Choosing moments to bound the energy of an eight-site piece of the triangular lattice in the Hubbard model

The sites, with one orbital each, lie on a triangular grid:

 1   2   3
       4   5
 6   7   8

The 11 nearest-neighbour bonds are 1–2–3–4–5, 6–7–8, 2–4, 3–5, 4–7, 4–8 and 5–8. The Hamiltonian is H = −t Σ hᵢⱼ + U Σ nᵢ↑nᵢ↓, where hᵢⱼ = Σσ (c†ᵢσ cⱼσ + h.c.) hops along a bond. Here t = 1 and U = 6, so energies are in units of t.

E₀ is the lowest energy of this finite lattice model with eight electrons. Which of 10 families of constraints raise a lower bound on it most cheaply?

Bounds are rounded outwards (lower ones down, upper ones up), and in the table of candidates, shares between 1.5% and 2% are rounded down. Unless stated otherwise, gaps and percentages come from the printed numbers.

The one-electron levels are −3.281, −1.414, −0.772, 0, 0.512, 1.414, 1.541 and 2, so eight free electrons close a shell below a gap of 0.512, at a total of −10.93. With the interaction, the best determinant found, with Sᶻ = 1, gives E₀ ≤ −2.8750, and a Lanczos vector of spin 0 over 4900 determinants gives E₀ ≤ −3.5731. Their difference, 0.6981, serves as the correlation energy.

A ground state makes the matrix ⟨A†B⟩ positive semidefinite for A, B in any list of operators, and has ⟨A†(Σnᵢ − 8)⟩ = 0, so the least ⟨H⟩ under these conditions is a lower bound. The first list has 1, cᵢσ, nᵢ, nᵢ↑nᵢ↓, cᵢ↑cᵢ↓, the spins Sᵢ and their adjoints. Averaging over spin rotations and the symmetry (1↔6, 2↔7, 3↔8) leaves 119 unknown moments, and the bound is −10.4488. No state has the optimal moments found. They make site 2 empty, single and double with probabilities p₀ = 0.000, p₁ = 1.000 and p₂ = 0.000, for which Cauchy–Schwarz limits √(⟨h₁₂⟩² + ⟨h₂₃⟩² + ⟨h₂₄⟩²) to √(8p₁)(√p₀ + √p₂) = 0.00, yet they have √(1.474² + 0.817² + 0.821²) = 1.87.

At site 2 the equations of motion are
  [c₂↑, H] = −c₁↑ − c₃↑ − c₄↑ + 6n₂↓c₂↑,
  [n₂↓c₂↑, H] = 6n₂↓c₂↑ − (n₂↓c₁↑ − S⁻₂c₁↓ + c†₁↓c₂↑c₂↓) − (n₂↓c₃↑ − S⁻₂c₃↓ + c†₃↓c₂↑c₂↓) − (n₂↓c₄↑ − S⁻₂c₄↓ + c†₄↓c₂↑c₂↓).
They suggest some of these 10 candidates, each taken together with adjoints, spin-rotated images and i ↔ j:
- Hubbard operators: nᵢ↓cᵢ↑ on the 8 sites
- bond hops: c†ᵢσ cⱼσ′ on the 11 bonds
- spin-dressed electrons: Sᶻᵢcⱼ↑ + S⁻ᵢcⱼ↓ on the 11 bonds
- charge-dressed electrons: nᵢcⱼ↑ on the 11 bonds
- assisted hops: Σσ (nᵢ,−σ − ½)c†ᵢσ cⱼσ on the 11 bonds
- spin-dressed Hubbard operators: Sᶻᵢ(nⱼ↓ − ½)cⱼ↑ + S⁻ᵢ(nⱼ↑ − ½)cⱼ↓ on the 11 bonds
- distant spin dressings: Sᶻᵢcₖ↑ + S⁻ᵢcₖ↓ on the 10 pairs i, k two bonds apart
- distant pair dressings: c†ₖ↓cᵢ↑cᵢ↓ on the 10 pairs i, k two bonds apart
- two-site density matrices: ρ ⪰ 0 on the 11 bonds
- three-site density matrices: ρ ⪰ 0 on the 17 connected triples

Each round tries every candidate left. The table gives the share of the remaining gap that it closes, and in brackets the moments that it adds. Of those that close at least 2% and a third of the round's largest share, the best per added moment is kept. A row ends when its family is kept. We stop after six rounds. Figures for sets whose bounds aren't printed use unrounded values.

candidate | round 1 | round 2 | round 3 | round 4 | round 5 | round 6
Hubbard operators | 78% (45) | 64% (27)
bond hops | 80% (202) | 69% (190) | 24% (190) | 6% (157) | 0.2% (129) | 1% (129)
spin-dressed electrons | 0% (188) | 32% (170) | 63% (224)
charge-dressed electrons | 61% (182) | 36% (164) | 17% (218) | 9% (332) | 7% (418) | 4% (557)
assisted hops | 56% (399) | 36% (381) | 6% (375) | 0.1% (363) | <0.1% (363) | 0.3% (325)
spin-dressed Hubbard operators | 0% (214) | 10% (196) | 36% (224) | 32% (318) | 34% (471)
distant spin dressings | 0% (163) | 18% (163) | 17% (204) | 38% (333)
distant pair dressings | 5% (150) | 9% (150) | 1.7% (200) | 3% (335) | 2% (424) | 4% (556)
two-site density matrices | 40% (18)
three-site density matrices | 75% (636) | 59% (618) | 30% (602) | 24% (496) | 6% (470) | 10% (364)

round | added | moments | largest block | seconds for the kept set | E₀ ≥ | gap/correlation energy
1 | two-site density matrices | 137 | 10 | 0.1 | −7.6971 | 591%
2 | Hubbard operators | 164 | 10 | 0.1 | −5.0565 | 212%
3 | spin-dressed electrons | 388 | 22 | 0.2 | −4.1239 | 79%
4 | distant spin dressings | 721 | 32 | 0.7 | −3.9138 | 49%
5 | spin-dressed Hubbard operators | 1192 | 44 | 1.7 | −3.7981 | 32%
6 | three-site density matrices | 1556 | 44 | 4.4 | −3.7745 | 29%

The spin-dressed electrons work together with the two-site density matrices: they raise the bound by under 0.001 in round 1, but by 1.302 in round 2. Once the Hubbard operators are in, the gain from bond hops falls from 2.850 to 0.353. Leaving one family out of the final set multiplies its gap by 1.00 (two-site density matrices), 4.1 (Hubbard operators), 2.6 (spin-dressed electrons), 1.39 (distant spin dressings), 1.60 (spin-dressed Hubbard operators) and 1.12 (three-site density matrices).

Here are some uncertified moments of the optima found, beside the symmetry-averaged trial state's. Some spin correlations are left out.

moment | round 1 | round 2 | round 6 | trial state
⟨n₁⟩ | 1.003 | 1.002 | 1.007 | 1.008
⟨n₂⟩ | 1.002 | 1.007 | 1.006 | 1.010
⟨n₃⟩ | 1.002 | 1.002 | 0.988 | 0.970
⟨n₄⟩ | 0.986 | 0.971 | 0.989 | 1.000
⟨n₅⟩ | 1.000 | 1.008 | 1.008 | 1.025
⟨n₁↑n₁↓⟩ | 0.052 | 0.033 | 0.044 | 0.050
⟨n₂↑n₂↓⟩ | 0.056 | 0.079 | 0.080 | 0.071
⟨n₃↑n₃↓⟩ | 0.056 | 0.062 | 0.064 | 0.047
⟨n₄↑n₄↓⟩ | 0.048 | 0.073 | 0.086 | 0.073
⟨n₅↑n₅↓⟩ | 0.055 | 0.060 | 0.069 | 0.060
⟨h₁₂⟩ | 1.195 | 0.937 | 0.951 | 1.080
⟨h₂₃⟩ | 0.848 | 0.731 | 0.535 | 0.383
⟨h₂₄⟩ | 0.978 | 0.682 | 0.563 | 0.357
⟨h₃₄⟩ | 0.716 | 0.641 | 0.569 | 0.690
⟨h₃₅⟩ | 1.073 | 0.716 | 0.713 | 0.656
⟨S₁·S₂⟩ | – | – | −0.510 | −0.622
⟨S₂·S₃⟩ | – | – | −0.143 | −0.065
⟨S₂·S₄⟩ | – | – | −0.143 | −0.034
⟨S₃·S₄⟩ | – | – | −0.204 | −0.382

The mean occupations per one-electron orbital, each rounded on its own, are:

level | round 1 | round 2 | round 6 | trial state
−3.281 | 1.963 | 1.912 | 1.786 | 1.743
−1.414 | 1.981 | 1.722 | 1.619 | 1.559
−0.772 | 1.800 | 1.514 | 1.517 | 1.506
0.000 | 1.816 | 1.099 | 1.047 | 0.992
0.512 | 0.312 | 0.808 | 0.854 | 0.856
1.414 | 0.019 | 0.350 | 0.419 | 0.475
1.541 | 0.101 | 0.371 | 0.398 | 0.331
2.000 | 0.008 | 0.224 | 0.361 | 0.538

With the multipliers checked in interval arithmetic, the families kept give −3.7745 ≤ E₀ ≤ −3.5731. For other values of U, here is the bracket with the first list and Hubbard operators, and the share of it that one more family closes.

U | −8 | −2 | 1 | 2 | 4 | 8 | 16
E₀ ≤ | −35.296 | −15.707 | −8.999 | −7.349 | −4.871 | −2.818 | −1.496
E₀ ≥ | −36.287 | −16.091 | −9.190 | −7.936 | −6.208 | −4.252 | −2.518
bond hops | 7% | 4% | 2% | 8% | 14% | 18% | 17%
spin-dressed electrons | 16% | 30% | 55% | 55% | 54% | 69% | 79%
charge-dressed electrons | 46% | 32% | 21% | 18% | 16% | 18% | 17%
assisted hops | 8% | 0% | 0% | 0% | 0.2% | 7% | 17%
spin-dressed Hubbard operators | 15% | 20% | 16% | 19% | 20% | 36% | 68%
distant spin dressings | 2% | 16% | 38% | 26% | 17% | 14% | 9%
distant pair dressings | 7% | 14% | 10% | 4% | 2% | 1% | 0.1%
two-site density matrices | 2% | <0.1% | 0% | 0% | <0.1% | 2% | 5%
three-site density matrices | 33% | 15% | 16% | 17% | 23% | 35% | 43%